Barta bounds for the 2pπ level of NH⁷⁺ at R = 1.2

An electron in ℝ³ has H = −½Δ − 7/r_A − 1/r_B in atomic units, with A and B fixed 1.2 apart. With ξ = (r_A+r_B)/1.2 and η = (r_B−r_A)/1.2, 2pπ is ρe^(iφ)f(ξ)g(η), in cylindrical ρ and φ, where f has no node and g has no node. We enclose its energy E without any integral.

Bounds are rounded outwards (lower ones down, upper ones up). Gaps come from the printed bounds.

The atomic ψ = ρe^(iφ)exp(−(7/2)r_A) has Hψ/ψ = −49/8 − 1/r_B, which has no floor. With both cusps, ρe^(iφ)exp(−(7/2)r_A − (1/2)r_B) has Hψ/ψ = −25/4 − (7/4)cos θ, where AB subtends θ at the electron, so −8 ≤ E ≤ −9/2.

For E = −(25/18)p², 2r_Ar_B(H−E) acts on fg as the sum of
X = −(ξ²−1)∂² − 4ξ∂ + p²(ξ²−1) − 9.6ξ and Y = −(1−η²)∂² + 4η∂ + p²(1−η²) − 7.2η.
X's lowest eigenvalue α and Y's lowest β grow with p and cancel at 2pπ, so α + β ≥ 0 at some p proves E ≥ −(25/18)p². By Barta's inequality they lie within the ranges of Xf/f and Yg/g for positive trial functions.

From below, take p = 2.25, t = (ξ−1)/(ξ+1) in [0,1), and f = (ξ+1)^(0.14) e^(−2.25ξ)h(t). Then Xf/f has the term (4.5×2.14 − 9.6)ξ ≥ 0.03, and the rest is −0.91 − 0.1596t − [t(1−t)²h″ + (2 − 10.72t − 0.28t²)h′]/h. Put h = exp(∫v dt) with v = 0.01. That makes the rest
−0.93 − 0.0525t + 0.003t² − 0.0001t³,
which runs from −0.9300 at t = 0 to −0.9796 at 1. Adding the ξ term's 0.03, α ≥ −0.950.
Put g = exp(∫v dη) with v = 1.83 + 0.28η. Then Yg/g = 5.0625 − 7.2η − 5.0625η² − (1−η²)(3.6289 + 1.0248η + 0.0784η²) + 4η(1.83 + 0.28η)
= 1.4336 − 0.9048η − 0.392η² + 1.0248η³ + 0.0784η⁴,
whose turning and end values are 1.0000 at η = −1, 1.6715 at −0.44, 0.9752 at 0.66 and 1.2400 at 1. So β ≥ 0.975, α + β ≥ 0.025, and E ≥ −(25/18)(2.25)² ≥ −7.04. Here and below, coefficients are shown rounded, but each step and value uses the exact ones.

From above, take p = 2.22, and f = (ξ+1)^(0.16) e^(−2.22ξ)h(t). Then Xf/f has the term (4.44×2.16 − 9.6)ξ ≤ −0.0096, and the rest is −1.0304 − 0.1856t − [t(1−t)²h″ + (2 − 10.56t − 0.32t²)h′]/h. Put h = exp(∫v dt) with v = 0.02. That makes the rest
−1.0704 + 0.0252t + 0.0072t² − 0.0004t³,
which runs from −1.0704 at t = 0 to −1.0384 at 1. Adding the ξ term's −0.0096, α ≤ −1.048.
Put g = exp(∫v dη) with v = 1.97 + 0.08η. Then Yg/g = 4.9284 − 7.2η − 4.9284η² − (1−η²)(3.9609 + 0.3152η + 0.0064η²) + 4η(1.97 + 0.08η)
= 0.9675 + 0.3648η − 0.6539η² + 0.3152η³ + 0.0064η⁴,
whose turning and end values are −0.3600 at η = −1, 1.0292 at 0.39, 0.9994 at 0.95 and 1.0000 at 1. So β ≤ 1.030, α + β ≤ −0.018, and E ≤ −(25/18)(2.22)² ≤ −6.845.

At p = 2.25, α's floor −0.950 becomes −1.04 without the coefficient 0.01. At p = 2.25, β's floor 0.975 becomes −6.08 without the coefficient 1.83 and −0.12 without the coefficient 0.28. Without (ξ+1)^(0.14), Xf/f would fall like −0.6ξ and give no bound.

Tuning p and the polynomials in the two exponents, of the listed degrees in t and η, gives these bounds on E. It starts from a fit to the finite-difference results below. The slack is how far the floors lie under α and β at the true p.
degrees | lower | upper | gap/(−E) | slack under α, β | time
0, 0 | −20.4 | −2.5 | 260% | 0.1, 8 | 6 ms
0, 1 | −8.01 | −6.82 | 17% | 0.1, 1 | 40 ms
1, 2 | −6.971 | −6.885 | 1.2% | 6×10⁻⁵, 0.1 | 70 ms
1, 3 | −6.911 | −6.894 | 0.25% | 6×10⁻⁵, 0.02 | 0.1 s
2, 4 | −6.8989 | −6.8969 | 0.029% | <10⁻⁶, 0.002 | 0.2 s
3, 6 | −6.897480 | −6.897458 | 0.00032% | <10⁻⁶, 1×10⁻⁵ | 0.2 s

Finite differences, uncertified, give E ≈ −6.89747 and α = −β ≈ −1.027. At degree 2, the best Yg/g touches its floor at −1.00 (weight 0.08) and 0.66 (weight 0.92), the weights being the Lagrange multipliers of the search for the highest floor. As a distribution these have ⟨η⟩ = 0.53 and ⟨η²⟩ = 0.48, against the true 0.58 and 0.42.